Casimir bounds for a Heisenberg magnet in a field on an infinite decorated chain of three sites per cell

Site i has spin sᵢ and spin vector Sᵢ (ħ = 1). H is the sum of h over all shifts of the site numbers by multiples of 3. Enclose the ground-state energy per cell, e₀, for
  h = S₁·S₂ + S₁·S₃ + S₃·S₄ + S₃·S₅ + S₃·S₆ − (5/2)(S₁ᶻ + S₂ᶻ + S₃ᶻ), with all spins 1/2

Bounds are rounded outwards (lower ones down, upper ones up). Percentages come from the rounded numbers as printed.

Giving each term its own lowest eigenvalue, e₀ ≥ −15/2. Larger blocks can do better, and the addition of angular momenta solves some of them. Translates of a term count as the same term.

If the spins of two groups of sites add up to p ≥ q, the scalar product of their spin vectors is at least −q(p + 1). Two groups of sites whose spins add up to p and q have, at total spin S, a scalar product of at least [S(S+1) − p(p+1) − q(q+1)]/2. When a block's field μ equals one of its allowed values of S, S(S+1)/2 − μS is least there. Allowing single bonds to take shares of the field, write h as the sum of the left sides in
  (1/2)(−S₂ᶻ) ≥ −1/4
  S₄·S₃ − (S₃ + S₄)ᶻ ≥ (2 − 2·(3/4))/2 − 1 = −3/4
  S₁·S₂ − (S₁ + S₂)ᶻ ≥ −3/4
  (1/2)S₁·S₃ ≥ −(1/2)·(1/2)·(3/2) = −3/8
  (1/2)[S₁·S₃ − (S₁ + S₃)ᶻ] ≥ (1/2)[(2 − 2·(3/4))/2 − 1] = −3/8
  S₅·S₃ − (S₃ + S₅)ᶻ ≥ −3/4
  S₆·S₃ ≥ −(1/2)·(3/2) = −3/4
The shared terms add up: −1/2 − 1 − 1 = −5/2 for S₂ᶻ; −1 − 1 − 1/2 = −5/2 for S₁ᶻ; −1 − 1/2 − 1 = −5/2 for S₃ᶻ; 1/2 + 1/2 = 1 for S₁·S₃. So e₀ ≥ −4.

Allowing stars (a site with some of its neighbours), write h as the sum of the left sides in
  (1/4)[S₄·S₃ − (S₃ + S₄)ᶻ] ≥ (1/4)[(2 − 2·(3/4))/2 − 1] = −3/16
  (3/4)[S₁·S₂ − (S₁ + S₂)ᶻ] ≥ (3/4)[(2 − 2·(3/4))/2 − 1] = −9/16
  (1/4)[S₅·S₃ − (S₃ + S₅)ᶻ] ≥ −3/16
  (1/4)[S₆·S₃ − (S₃ + S₆)ᶻ] ≥ −3/16
  (1/4)[S₄·(S₃ + S₅) − (3/2)(S₃ + S₄ + S₅)ᶻ] ≥ (1/4)[(15/4 − 3/4 − 2)/2 − 9/4] = −7/16
  (5/8)[S₃·(S₁ + S₅) − (3/2)(S₁ + S₃ + S₅)ᶻ] ≥ (5/8)[(15/4 − 3/4 − 2)/2 − 9/4] = −35/32
  (1/8)[S₃·(S₄ + S₅) − (3/2)(S₃ + S₄ + S₅)ᶻ] ≥ (1/8)[(15/4 − 3/4 − 2)/2 − 9/4] = −7/32
  (3/8)S₆·(S₃ + S₄ + S₇ + S₉) ≥ −(3/8)·(1/2)·3 = −9/16
Here 1/4 + 1/4 + 1/8 + 3/8 = 1 for S₃·S₄; −1/4 − 3/4 − (1/4)·(3/2) − (5/8)·(3/2) − (1/8)·(3/2) = −5/2 for S₁ᶻ; −1/4 − 1/4 − (1/4)·2 − (1/4)·(3/2) − (5/8)·(3/2) − (1/8)·(3/2) = −5/2 for S₃ᶻ; 3/4 + 1/4 = 1 for S₁·S₂; −3/4 − 1/4 − (1/4)·(3/2) − (5/8)·(3/2) − (1/8)·(3/2) = −5/2 for S₂ᶻ; 1/4 + 5/8 + 1/8 = 1 for S₃·S₅; 1/4 + (3/8)·2 = 1 for S₃·S₆; 5/8 + 3/8 = 1 for S₁·S₃. So e₀ ≥ −55/16 = −3.4375.

Over all pairs of a group with total spin S, Σ Sᵢ·Sⱼ = [S(S+1) − Σ sᵢ(sᵢ+1)]/2. Allowing fully connected groups, write h as the sum of the left sides in
  (1/2)(−S₂ᶻ) ≥ −1/4
  (1/2)[S₁·S₂ − (S₁ + S₂)ᶻ] ≥ −3/8
  (1/4)S₆·(S₃ + S₉) ≥ −(1/4)·(1/2)·2 = −1/4
  (1/2)[S₃·(S₁ + S₅) − (3/2)(S₁ + S₃ + S₅)ᶻ] ≥ (1/2)[(15/4 − 3/4 − 2)/2 − 9/4] = −7/8
  (1/2)[S₃·S₄ + S₃·S₅ + S₄·S₅ − (3/2)(S₃ + S₄ + S₅)ᶻ] ≥ (1/2)[(15/4 − 3·(3/4))/2 − 9/4] = −3/4
  (1/6)[S₃·S₄ + S₃·S₆ + S₄·S₆] ≥ (1/6)(3/4 − 3·(3/4))/2 = −1/8
  (1/3)[S₃·S₄ + S₃·S₆ + S₄·S₆ − (3/2)(S₃ + S₄ + S₆)ᶻ] ≥ (1/3)[(15/4 − 3·(3/4))/2 − 9/4] = −1/2
Here −1/2 − 1/2 − (1/2)·(3/2) − (1/2)·(3/2) = −5/2 for S₂ᶻ; 1/2 + 1/2 = 1 for S₁·S₂, S₃·S₅; −1/2 − (1/2)·(3/2) − (1/2)·(3/2) − (1/3)·(3/2) = −5/2 for S₁ᶻ; (1/4)·2 + 1/6 + 1/3 = 1 for S₃·S₆; 1/2 + 1/6 + 1/3 = 1 for S₁·S₃, S₃·S₄; −(1/2)·(3/2) − (1/2)·(3/2) − (1/3)·3 = −5/2 for S₃ᶻ. So e₀ ≥ −25/8 = −3.125. Allowing bipartite blocks (two groups with every bond between them) gains nothing.

For an upper bound, take the state, repeated every six sites, with
  S₄ + S₇ + S₈ + S₉ (spin 2) and S₆ coupled to spin 3/2 up, with scalar product −3/2 and ⟨S₄ᶻ⟩ = ⟨S₇ᶻ⟩ = ⟨S₈ᶻ⟩ = ⟨S₉ᶻ⟩ = 9/20, ⟨S₆ᶻ⟩ = −3/10
  S₅ᶻ = 1/2
In a group of sites at its largest spin p, Sᵢ acts as sᵢ/p times the group's spin, and an inner bond gives sᵢsⱼ. The moments follow from a rule: if spins p and q are coupled to total spin S with Sᶻ = S, the first has the mean z component [S(S+1) + p(p+1) − q(q+1)]/(2S + 2). A bond between separate factors of the state gives ⟨Sᵢᶻ⟩⟨Sⱼᶻ⟩. Two cells give e₀ ≤ [1/4 + 1/4 + (9/20)·(9/20) + (9/20)·(1/2) + (9/20)·(−3/10) + (9/20)·(1/2) − 3/8 − 3/8 − 3/8 − 3/8 − (5/2)·2]/2 = −2193/800 ≤ −2.7412.

Hence −3.125 ≤ e₀ ≤ −2.7412, a gap of 14% of the trial energy's depth below the spectrum's mean (at 0). A ring of 12 sites gives −2.847 (uncertified).